A lower bound worked in full for H₂BNH₂⁺ with N–H3 at 1.5 Å, (3e, 3o)

The model geometry is C2, with these bond lengths in Å: B–N 1.45; B–H1, B–H2 1.21; N–H3, N–H4 1.03. Angles: H1–B–N 119°, H3–N–B 123°. Dihedrals: H1–B–N–H3 99°, H2–B–N–H3 −81°. From there N–H3 is set to 1.5 Å, the pieces moving rigidly. H is the Coulomb Hamiltonian of 3 electrons in the 3 natural orbitals of a doublet CASSCF/cc-pVDZ solution, with 6 inner orbitals kept full.

Orbitals (main atomic weights):
1: σ(N–H3); N 2p 56%, H3 1s 32%
2: N 2p
3: σ*(N–H3); H3 1s 64%, N 2p 25%

With E_pq = Σ_σ a†_pσ a_qσ, and leaving out the constant energy of the nuclei and inner orbitals, H = Σ h_pq E_pq + ½ Σ (pq|rs)(E_pq E_rs − δ_qr E_ps). The integrals below, rounded to whole millihartrees (mEh), define this finite model, whose lower bounds say nothing about the continuum. Those not related to them by permutation symmetry are zero.
h₁₁ = −2001, h₂₂ = −1799, h₃₃ = −1486, h₁₂ = −2, h₁₃ = 238, h₂₃ = −1
(11|11) = 609, (22|22) = 655, (33|33) = 639, (11|22) = 511, (11|33) = 593, (22|33) = 475
(12|12) = 33, (13|13) = 186, (23|23) = 24
(11|12) = −1, (11|13) = −70, (12|13) = −2, (12|22) = 2, (12|23) = −25, (12|33) = −3, (13|22) = −165, (13|23) = −4, (13|33) = −7, (22|23) = 3, (23|33) = −1

Enclose its lowest doublet energy E by a trial state and a certificate short enough to check.

Energy bounds are rounded outwards (lower ones down, upper ones up), and floors on eigenvalues and the certificate's constant are rounded down. Gaps come from the printed energies.

The determinant Φ with occupations |210⟩ has E₀ = 2h₁₁ + h₂₂ + (11|11) + 2(11|22) − (12|12) = −4203. These orthogonal functions have its spin:
E₃₁²Φ/2, with coupling to Φ (13|13) = 186, lies −2h₁₁ + 2h₃₃ − (11|11) + (33|33) − 2(11|22) + 2(22|33) + (12|12) − (23|23) = 997 above it
E₂₁E₃₂Φ, with squared norm 2 and coupling to Φ −h₁₃ − (11|13) + 2(12|23) − (13|22) = −53
On Φ and these, H − E₀ has the lower triangle [0; 186, 997; −53, −41, 848]. The coefficients 1, −0.18, 0.05 give E ≤ −4203 − 37.0992/1.0374 ≤ −4238.76. Full CI, which is numerically exact, gives E ≤ −4239.979, so the correlation energy E₀ − E is 36.979 mEh.

On 3 electrons, H is a sum over pairs of K = (h + h′)/2 + v, where h and h′ act on the pair's two electrons and v is their repulsion. A doublet has on average 1.5 singlet and 1.5 triplet pairs. Each costs at least K's lowest eigenvalue for its spin (the D condition). The normalized pair 11 has 2×(−2001)/2 + 609 = −1392.0, and 12 has (−2001 − 1799)/2 + 511 ± 33. Here are K's blocks, as rounded lower triangles, each with a floor on its eigenvalues that was proved by exact elimination.
Singlet 11, 12, 13, 22, 23, 33: [−1392.0; −2.8, −1356.0; 69.3, −2.5, −964.5; 33.0, 1.4, −35.4, −1144.0; −2.8, −71.0, −8.0, 3.5, −1143.5; 186.0, −5.7, 158.4, 24.0, −2.1, −847.0] ≥ −1452.7
Triplet 12, 13, 23: [−1422.0; 1.5, −1336.5; 21.0, 0, −1191.5] ≥ −1424.0
So E ≥ −1.5×1452.7 − 1.5×1424.0 ≥ −4315.1, a gap of 203% of the correlation energy.

Holes give the Q condition. The full shell has the Fock elements F₁₁ = −2001 + 609 + 2×511 − 33 + 2×593 − 186 = 597, F₂₂ = −1799 + 655 + 2×511 − 33 + 2×475 − 24 = 771, F₃₃ = −1486 + 639 + 2×593 − 186 + 2×475 − 24 = 1079, F₁₂ = −3, F₁₃ = −144 and F₂₃ = 3, and the energy tr(h + F) = −2839. Its 3 holes have −F for h and the same repulsion, and form 1.5 singlet and 1.5 triplet pairs.
Singlet 11, 12, 13, 22, 23, 33: [12.0; 0.7, −140.0; 2.8, −3.5, −59.0; 33.0, 4.9, −35.4, −116.0; −2.8, −118.0, −5.5, 2.1, −426.0; 186.0, −5.7, 91.9, 24.0, −3.5, −440.0] ≥ −523.6
Triplet 12, 13, 23: [−206.0; 0.5, −431.0; 68.0, 2.5, −474.0] ≥ −490.4
So E ≥ −2839 − 1.5×523.6 − 1.5×490.4 = −4360.0, a gap of 325%.

Subtracting squares first does better. Let γ_pq = ⟨E_pq⟩ and Γ_pq,rs = Σ_στ ⟨a†_pσ a†_qτ a_sτ a_rσ⟩ = Γ_qp,sr = Γ_rs,pq in a real state, so that ⟨H⟩ = Σ h_pq γ_pq + ½ Σ (pr|qs) Γ_pq,rs. ‖B‖² is ⟨B†B⟩ summed over any spin components, P†_pq = a†_p↑a†_q↓ + a†_q↑a†_p↓ (one term if p = q), and σ_pq = a†_p σ a_q with Pauli's matrices.
s₁ = ‖σ₁₃ − 0.18σ₃₁ − 0.15σ₁₁ + 0.1σ₂₂‖² = 0.1647γ₁₁ + 0.03γ₂₂ + 3γ₃₃ − 0.9γ₁₃ − 0.0675Γ₁₁,₁₁ + 0.03Γ₁₂,₁₂ + 0.06Γ₁₂,₂₁ − 2.0648Γ₁₃,₁₃ − 1.0324Γ₁₃,₃₁ − 0.03Γ₂₂,₂₂ + 0.738Γ₁₁,₁₃ + 1.08Γ₁₁,₃₃ − 0.328Γ₁₂,₂₃ − 0.164Γ₁₂,₃₂
s₂ = ‖P†₁₃ − 0.28P†₂₂ + 0.02P†₁₂‖² = 2.0792 − 1.0004γ₁₁ − 0.0788γ₂₂ − γ₃₃ + 0.0112γ₁₂ − 0.04γ₂₃ + 0.0004Γ₁₂,₁₂ + 0.0004Γ₁₂,₂₁ + Γ₁₃,₁₃ + Γ₁₃,₃₁ + 0.0392Γ₂₂,₂₂ + 0.04Γ₁₂,₁₃ − 0.0112Γ₁₂,₂₂ + 0.04Γ₁₂,₃₁ − 0.56Γ₁₃,₂₂
s₃ = ‖P†₁₁ + 0.94P†₂₂ + 0.19P†₃₃ − 0.06P†₂₃‖² = 1.9269 − γ₁₁ − 0.8872γ₂₂ − 0.0397γ₃₃ + 0.1356γ₂₃ + 0.5Γ₁₁,₁₁ + 0.4418Γ₂₂,₂₂ + 0.0036Γ₂₃,₂₃ + 0.0036Γ₂₃,₃₂ + 0.01805Γ₃₃,₃₃ + 0.94Γ₁₁,₂₂ − 0.12Γ₁₁,₂₃ + 0.19Γ₁₁,₃₃ − 0.1128Γ₂₂,₂₃ + 0.1786Γ₂₂,₃₃ − 0.0228Γ₂₃,₃₃
s₄ = ‖P†₂₂ + 0.28P†₁₃ + 0.22P†₁₂‖² = 1.2536 − 0.1268γ₁₁ − 1.0484γ₂₂ − 0.0784γ₃₃ − 0.44γ₁₂ − 0.1232γ₂₃ + 0.0484Γ₁₂,₁₂ + 0.0484Γ₁₂,₂₁ + 0.0784Γ₁₃,₁₃ + 0.0784Γ₁₃,₃₁ + 0.5Γ₂₂,₂₂ + 0.1232Γ₁₂,₁₃ + 0.44Γ₁₂,₂₂ + 0.1232Γ₁₂,₃₁ + 0.56Γ₁₃,₂₂

In ⟨H⟩ − 147.9s₁ − 107.1s₂ − 30.2s₃ − 14.6s₄, these coefficients change:
constant: −2.0792×107.1 − 1.9269×30.2 − 1.2536×14.6 ≥ −299.18
γ₁₁: −2001 − 0.1647×147.9 + 1.0004×107.1 + 30.2 + 0.1268×14.6 ≈ −1886.17
γ₂₂: −1799 − 0.03×147.9 + 0.0788×107.1 + 0.8872×30.2 + 1.0484×14.6 ≈ −1752.9
γ₃₃: −1486 − 3×147.9 + 107.1 + 0.0397×30.2 + 0.0784×14.6 ≈ −1820.26
γ₁₂: −4 − 0.0112×107.1 + 0.44×14.6 ≈ 1.22
γ₁₃: 476 + 0.9×147.9 = 609.11
γ₂₃: −2 + 0.04×107.1 − 0.1356×30.2 + 0.1232×14.6 ≈ −0.01
Γ₁₁,₁₁: 304.5 + 0.0675×147.9 − 0.5×30.2 ≈ 299.38
Γ₁₂,₁₂: 511 − 0.03×147.9 − 0.0004×107.1 − 0.0484×14.6 ≈ 505.81
Γ₁₂,₂₁: 33 − 0.06×147.9 − 0.0004×107.1 − 0.0484×14.6 ≈ 23.38
Γ₁₃,₁₃: 593 + 2.0648×147.9 − 107.1 − 0.0784×14.6 ≈ 790.14
Γ₁₃,₃₁: 186 + 1.0324×147.9 − 107.1 − 0.0784×14.6 ≈ 230.45
Γ₂₂,₂₂: 327.5 + 0.03×147.9 − 0.0392×107.1 − 0.4418×30.2 − 0.5×14.6 ≈ 307.1
Γ₂₃,₂₃: 475 − 0.0036×30.2 ≈ 474.89
Γ₂₃,₃₂: 24 − 0.0036×30.2 ≈ 23.89
Γ₃₃,₃₃: 319.5 − 0.01805×30.2 ≈ 318.95
Γ₁₁,₁₃: −140 − 0.738×147.9 ≈ −249.15
Γ₁₁,₂₂: 33 − 0.94×30.2 ≈ 4.61
Γ₁₁,₂₃: −4 + 0.12×30.2 ≈ −0.38
Γ₁₁,₃₃: 186 − 1.08×147.9 − 0.19×30.2 = 20.53
Γ₁₂,₁₃: −0.04×107.1 − 0.1232×14.6 ≈ −6.08
Γ₁₂,₂₂: 4 + 0.0112×107.1 − 0.44×14.6 ≈ −1.22
Γ₁₂,₂₃: −50 + 0.328×147.9 ≈ −1.49
Γ₁₂,₃₁: −4 − 0.04×107.1 − 0.1232×14.6 ≈ −10.08
Γ₁₂,₃₂: −330 + 0.164×147.9 ≈ −305.74
Γ₁₃,₂₂: −50 + 0.56×107.1 − 0.56×14.6 = 1.8
Γ₂₂,₂₃: 6 + 0.1128×30.2 ≈ 9.41
Γ₂₂,₃₃: 24 − 0.1786×30.2 ≈ 18.61
Γ₂₃,₃₃: −2 + 0.0228×30.2 ≈ −1.31
Sharing each, unrounded, among its equal moments gives new integrals, and a new K.
Singlet 11, 12, 13, 22, 23, 33: [−1287.40; −0.98, −1290.34; 39.18, −8.09, −832.62; 4.61, −0.43, 1.27, −1138.70; −0.27, −1.34, −6.69, 6.65, −1287.79; 20.53, −5.66, 205.45, 18.61, −0.93, −1182.35] ≥ −1291.30
Triplet 12, 13, 23: [−1337.09; 2.00, −1293.52; −0.15, 1.31, −1335.58] ≥ −1337.22
So E ≥ −299.18 − 1.5×1291.30 − 1.5×1337.22 = −4241.96, a gap of 5.4%, and with the short trial state −4241.96 ≤ E ≤ −4238.76.

What each square buys, with the weights optimized afresh each time:
square | E ≥ with those up to it | E ≥ with all but it
s₁ | −4255.5 | −4280.0
s₂ | −4249.7 | −4255.5
s₃ | −4244.8 | −4247.1
s₄ | −4242.0 | −4244.8

A semidefinite program over all squares of aa, a†a† and a†a (DQG) certifies −4240.991 (a gap of 2.7%, in 0.01 s). Adding T1 and T2′, the sums of two squares of cubic operators whose three-electron terms cancel, gives −4239.980 (exact but for rounding).